A two-electron CdTe quantum dot in a magnetic field

Two electrons move in a continuous plane with ħω₀ = 10 meV of parabolic confinement and a perpendicular field of 10 T. CdTe is modelled by one band with m* = 0.096, dielectric constant 10.2 and |g*| = 1.6, taking 1 hartree = 27211.4 meV and μ_B = 0.057884 meV/T as exact. Is the ground state a singlet or a triplet?

Bounds on ε, on energies and on the fields at which levels change order are rounded outwards (lower ones down, upper ones up). Percentages come from the printed bounds.

In meV, ½ħω_c = 0.057884 × 10/0.096 = 6.029583, ħω = √(10² + 6.029583²) = 11.67715, and the effective hartree is 27211.4 × 0.096/10.2² = 25.10856. So the relative motion is p² + r²/4 + λ/r with λ = √(25.10856/11.67715) = 1.466366. If λ/r raises its lowest level of angular momentum m by ε, the energy is 11.67715(2 + m + ε) − 6.029583m, less 1.6 × 0.057884 × 10 = 0.926144 for the triplets of odd m. Only m ≥ 0 can win.

In the free state, Bazley gives ε ≥ min(λ/⟨r⟩, 2), and first order ε ≤ λ⟨r⟩/(2m + 1). The tangent 1/r ≥ 3/2a − r²/2a³ leaves an oscillator.
m | ⟨r⟩ | Bazley | a | tangent | first order
0 | √(π/2) | 1.169 | 1.7 | 1.2939 + 1(√0.4031 − 1), so 0.928 | 1.838
1 | (3/2)√(π/2) | 0.779 | 2.2 | 0.9998 + 2(√0.7246 − 1), so 0.702 | 0.919
2 | (15/8)√(π/2) | 0.623 | 2.6 | 0.8460 + 3(√0.8331 − 1), so 0.584 | 0.690

Now let f be that state times n powers of r. Rayleigh–Ritz gives upper bounds, and the inner projection λ/r ≥ λ|g⟩⟨g|r|g⟩⁻¹⟨g|, on the functions g = (free Hamiltonian − energy)f, gives lower ones.
m | at λ = 0 | simple bounds | n = 8
0 | 23.354 | [37.004, 44.817] | [39.20446, 39.20447]
1 | 28.076 | [37.172, 38.808] | [38.07628, 38.07629]
2 | 34.649 | [41.924, 42.707] | [42.43342, 42.43343]
The tangent at a = 2.9 puts m = 3 above 45.329 even with the Zeeman term, and rises by about 4.9 for each further m. So the ground state is the m = 1 triplet, with the m = 0 singlet 1.12817 to 1.12819 meV higher. Of the listed m, the simple bounds would leave m = 0 and 1 open.

The first five m have these energies at other fields, where a higher m may lie lower.
B (T) | ħω | λ | m = 0 | m = 1 | m = 2 | m = 3 | m = 4
0 | √(100 + 0²) = 10.00 | 1.585 | [34.413, 34.414] | [39.206, 39.207] | [47.184, 47.185] | [56.072, 56.073] | [65.349, 65.350]
2.5 | √(100 + 1.507²) = 10.11 | 1.576 | [34.739, 34.740] | [37.862, 37.863] | [44.663, 44.664] | [51.918, 51.919] | [60.028, 60.029]
5 | √(100 + 3.0148²) = 10.445 | 1.550 | [35.693, 35.694] | [37.279, 37.280] | [43.096, 43.097] | [48.924, 48.925] | [56.077, 56.078]
15 | √(100 + 9.044²) = 13.48 | 1.365 | [44.267, 44.268] | [40.811, 40.812] | [44.227, 44.228] | [45.966, 45.967] | [50.947, 50.948]
20 | √(100 + 12.06²) = 15.67 | 1.266 | [50.277, 50.278] | [44.773, 44.774] | [47.601, 47.602] | [47.933, 47.934] | [52.475, 52.476]
30 | √(100 + 18.09²) = 20.67 | 1.102 | [63.708, 63.709] | [54.664, 54.665] | [56.937, 56.938] | [55.087, 55.088] | [59.384, 59.385]

These selected pairs of levels provably change order:
m | n | between (T) | width/upper end | time
0 and 1 | 2 | 7.76 and 7.94 | 2.3% | 0.29 s
0 and 1 | 3 | 7.8211 and 7.8242 | 0.040% | 0.26 s
0 and 1 | 4 | 7.82170 and 7.82184 | 0.0018% | 0.24 s
0 and 1 | 6 | 7.82172 and 7.82173 | 0.00013% | 0.22 s
1 and 3 | 8 | 32.01489 and 32.01490 | 3.1×10⁻⁵% | 0.28 s